Lowest energy at 2 flux quanta per cell in a hexagonal lattice with plane group p31m

A spinless charge in the infinite plane has H = (−i∇ − A)² + V, with

V = 0.05 C₁ − 0.05 C₂
C₁ = cos x + cos y + cos(x − y)
C₂ = sin(2x − y) − sin(x − 2y) − sin(x + y)

The coordinates are the phases bᵢ·r of the cell's reciprocal basis, so ∇² = ∂x² + ∂x∂y + ∂y², with energies in units of ħ²b₁²/2m. Reciprocal vectors G = (h, j) have integer entries, and |G|² = h² + hj + j². Lengths are in units of 1/b₁. The field B = curl A is uniform, and B times the cell's area is 2π × 2. Bound the bottom E₀ of the spectrum.

Bounds are rounded outwards (lower ones down, upper ones up) unless marked ≈, and the factors exp(−X/2) and √(1 − exp(−X)) below are rounded up. Percentages come from the printed numbers.

The cell's area is 4π²/√0.75, so B ≈ 0.27566445, and without V the Landau levels are (2n + 1)B. Term by term V ≥ −(0.05×3 + 0.05×3) = −0.3, and subdividing the cell proves V ≥ v = −0.142. Hence E₀ ≥ B + v ≥ 0.1336. By the diamagnetic inequality, E₀ is also at least its value with no field, which plane waves put above −0.0049. To mix the two, let K = (−i∇ − A)² ≥ B and write H = 0.9K + (0.1K + V). The bracket is at least the bottom of −0.1∇² + V, which plane waves put above −0.0328. So E₀ ≥ 0.9B − 0.0328 ≥ 0.2152, better than either.

Let P project on the lowest Landau level. It turns a wave exp(iG·r) into exp(−X/2) times a unitary, with X = |G|²/2B. These are the waves of V and V²:

wave | G² | sum of coefficients' sizes ≤ | X | exp(−X/2) ≤
C₁ | 1 | 3 | 1.814 | 0.404
C₂ | 3 | 3 | 5.44 | 0.066
C₄ = cos 2x + cos 2y + cos(2x − 2y) | 4 | 3 | 7.26 | 0.027
C₅ = sin(3x − 2y) + sin(3x − y) − sin(2x − 3y) − sin(2x + y) − sin(x − 3y) − sin(x + 2y) | 7 | 6 | 12.7 | 0.002
C₆ = cos 3x + cos 3y + cos(3x − 3y) | 9 | 3 | 16.3 | 0.001
C₇ = cos(4x − 2y) + cos(2x − 4y) + cos(2x + 2y) | 12 | 3 | 21.8 | 0.001

So ‖PVP‖ ≤ 0.15×0.404 + 0.15×0.066 = 0.0705. Each wave leaks out of the level with amplitude √(1 − exp(−X)), so the squared coupling to higher levels is at most (0.15×0.915 + 0.15×0.998)² ≤ 0.0824. It's also at most ‖PV²P‖, and
V² = 0.0075 + 0.0025 C₁ + 0.00125 C₄ − 0.0025 C₅ + 0.0025 C₆ − 0.00125 C₇
makes that at most 0.0075 + 0.0075×0.404 + 0.00375×0.027 + 0.015×0.002 + 0.0075×0.001 + 0.00375×0.001 ≤ 0.0107. The two blocks of H are at least B − 0.0705 ≥ 0.20516 and 3B + v ≥ 0.68499. The 2×2 matrix with that diagonal and squared coupling 0.0107 gives E₀ ≥ 0.1838, which is no improvement. From above, the level's Gaussian state damps each wave by exp(−X). Centred at (2/3, 4/3)π, where C₁ ≈ −1.50 and C₂ ≈ 0, it gives E₀ ≤ 0.2635.

The unitaries for (1, 0) and (0, 1) commute up to exp(±2πi × 1/2), so they reduce to 2×2 clock and shift matrices, times phases exp(iθ₁) and exp(iθ₂). Now let P keep N levels. At each θ, Ritz's method gives an upper bound. Any E < (2N + 1)B + v is a lower one if no eigenvalue falls below it on subtracting [PV²P − (PVP)²]/[(2N + 1)B + v − E] (Schur). The best state's energy is stationary in θ, so a grid of half-spacing δ misses it by at most ½Σ|V(G)|(|h| + |j|)²δ² ≈ 0.700δ², an allowance that the lower bounds include.

N | (2N + 1)B + v | E₀ ≥ | E₀ ≤ | width/(B − E₀) | allowance for θ | time
1 | 0.68 | 0.2304 | 0.2407 | 28% | 6.6×10⁻⁵ | 1.5 s
2 | 1.24 | 0.2358 | 0.2401 | 12% | 6.6×10⁻⁵ | 1.1 s
4 | 2.34 | 0.2379 | 0.2397 | 4.9% | 7.3×10⁻⁶ | 1.2 s
8 | 4.54 | 0.23854 | 0.23865 | 0.30% | 7.3×10⁻⁶ | 1.4 s
32 | 17.78 | 0.2385572 | 0.2385646 | 0.020% | 7.3×10⁻⁶ | 6.3 s

So 0.2385572 ≤ E₀ ≤ 0.2385646, and the lattice lowers the energy by between 0.0370998 and 0.0371073. The lowest level's upper bound alone finds 94% of the proved 0.0370998. At other fields:

flux quanta | B | E₀ | B − E₀
0 | 0 | [−0.0049, −0.0048] | [0.0048, 0.0049]
1 | 0.13783 | [0.1108, 0.1110] | [0.0268, 0.0271]
2 | 0.27566445 | [0.2385572, 0.2385646] | [0.0370998, 0.0371073]
4 | 0.55133 | [0.4963, 0.4965] | [0.0548, 0.0551]